A one-dimensional cluster A₂BC with contact forces

The real line holds two bosons A of mass 4, one particle B of mass 1 and a fixed centre C. H = Σpᵢ²/2mᵢ + Σgᵢⱼδ(xᵢ − xⱼ) over six pairs (ħ = 1), where g(AA) = 1, g(AB) = 0, g(AC) = −1 and g(BC) = −1. Is A₂BC stable, and where is the bottom E of its spectrum?

Decimal bounds, including those on the margin of stability, are rounded outwards (lower ones down, upper ones up). Percentages come from the printed bounds.

A pair of reduced mass μ has the cusp exp(−κ|x|), with κ = −μg: κ(AA) = −1 × 2 = −2, κ(AB) = 0 × 4/5 = 0, κ(AC) = 1 × 4 = 4 and κ(BC) = 1 × 1 = 1. So AC is bound at −½ × 4 × 1 = −2 and BC is bound at −½ × 1 × 1 = −1/2.

Share each particle's kinetic energy equally among its attractive pairs (one for A, one for B), which then have reduced masses μ(AC) = 4 and μ(BC) = 1. Dropping the AA repulsion leaves E ≥ −Σμg²/2 = −9/2 = −4.5000.

Barta: E is at least the least Hψ/ψ of any positive ψ. The product ψ of the six cusps cancels every δ, and decays in each gap at the rate a = Σκ of the pairs spanning it. With vᵢ = −∂ᵢ ln ψ/mᵢ, the six orderings up to reflection have
ordering | a | v | Hψ/ψ = −Σ½mv² | probability
AABC | 2, 8, 9 | −1/2, −3/2, −1, 0 | −1/2 − 9/2 − 1/2 = −11/2 | 1/54
AACB | 2, 8, 1 | −1/2, −3/2, 0, 1 | −1/2 − 9/2 − 1/2 = −11/2 | 1/6
ABAC | 2, 3, 9 | −1/2, −1, −3/2, 0 | −1/2 − 1/2 − 9/2 = −11/2 | 4/81
ABCA | 2, 3, 2 | −1/2, −1, 0, 1/2 | −1/2 − 1/2 − 1/2 = −3/2 | 2/9
ACAB | 2, 3, 1 | −1/2, 0, 1/2, 1 | −1/2 − 1/2 − 1/2 = −3/2 | 4/9
BAAC | 1, 3, 9 | −1, −1/2, −3/2, 0 | −1/2 − 1/2 − 9/2 = −11/2 | 8/81
The least value, in AABC, AACB, ABAC and BAAC, proves E ≥ −11/2 = −5.5000. The probabilities go as 1/Πa, and averaging gives E ≤ −17/6 ≤ −2.8333.

The v need not be a gradient. Squaring ∂ᵢ + mᵢvᵢ proves E ≥ −max Σ½mv² whenever the separation speeds of two neighbours, before and after their exchange, add up to at least −2g: −2 for AA, 0 for AB, 2 for AC and 2 for BC. The centre C keeps v = 0. The optimum rounds to this, with v reversed and negated in mirror images.
ordering | v | Σ½mv²
AABC | −0.14, −1.14, −1.11, 0 | 3.25445
AACB | −0.18, −1.18, 0, 0.89 | 3.24565
ABAC | −0.48, −1.04, −1.07, 0 | 3.2914
ABCA | −0.71, −1, 0, 0.93 | 3.238
ACAB | −0.8, 0, 0.82, 1.11 | 3.24085
BAAC | −0.76, −0.2, −1.2, 0 | 3.2488
In ACAB, for instance, AC has 0.8 + 1.2 = 2 with CAAB, CA has 0.82 + 1.18 = 2 with AACB and AB has 0.29 − 0.29 = 0 with ACBA. Hence E ≥ −3.2914.

For an upper bound, let the rate in a gap depend freely on the two groups that it separates: a = 2.6 for A–ABC, 0.99 for B–A₂C, 8.4 for C–A₂B, 7.4 for A₂–BC and 3.6 for AB–AC.
ordering | probability | v | Σ½mv² | contacts Σga
AABC | 0.0244 | −0.65, −1.2, −1, 0 | 4.225 | 2.6 − 8.4 = −5.8
AACB | 0.2068 | −0.65, −1.2, 0, 0.99 | 4.215 | 2.6 − 7.4 − 0.99 = −5.79
ABAC | 0.0501 | −0.65, −1, −1.2, 0 | 4.225 | −8.4
ABCA | 0.1619 | −0.65, −1, 0, 0.65 | 2.190 | −3.6 − 2.6 = −6.2
ACAB | 0.4252 | −0.65, 0, 0.6525, 0.99 | 2.187 | −2.6 − 3.6 = −6.2
BAAC | 0.1316 | −0.99, −0.6525, −1.2, 0 | 4.222 | 3.6 − 8.4 = −4.8
The unrounded entries give E ≤ −3.0050, and sums of 3, 8 and 24 such functions, with identical particles told apart and then symmetrized, give −3.0267, −3.0786 and −3.0877 (1.3 s).

Against E ≤ −3.0877, relative gaps are 46% for shared kinetic energy, 78% for Barta and 5.2% for the unrounded v, whose bound is −3.2470 (50 ms). Dropping the AA repulsion lowers that to −4.500. Uncertified, the optimum's multipliers (and the trial state) give probability 0.331 (0.389) to ACAB, 0.267 (0.229) to AACB and 0.130 (0.152) to ABCA, the trial state's three likeliest orderings, while ⟨δ⟩ is 0.47 (0.89) for AA, 0.69 (0.72) for AB, 3.00 (3.03) for AC and 0.98 (1.00) for BC.

The same bound on the fragments gives thresholds of at least −2.7778 for B + A₂C, −5/2 for A + ABC, −2 for AB + AC, −1/2 for A₂ + BC and 0 for C + A₂B. So A₂BC is stable, by at least 0.3099, or about 10% of |E|.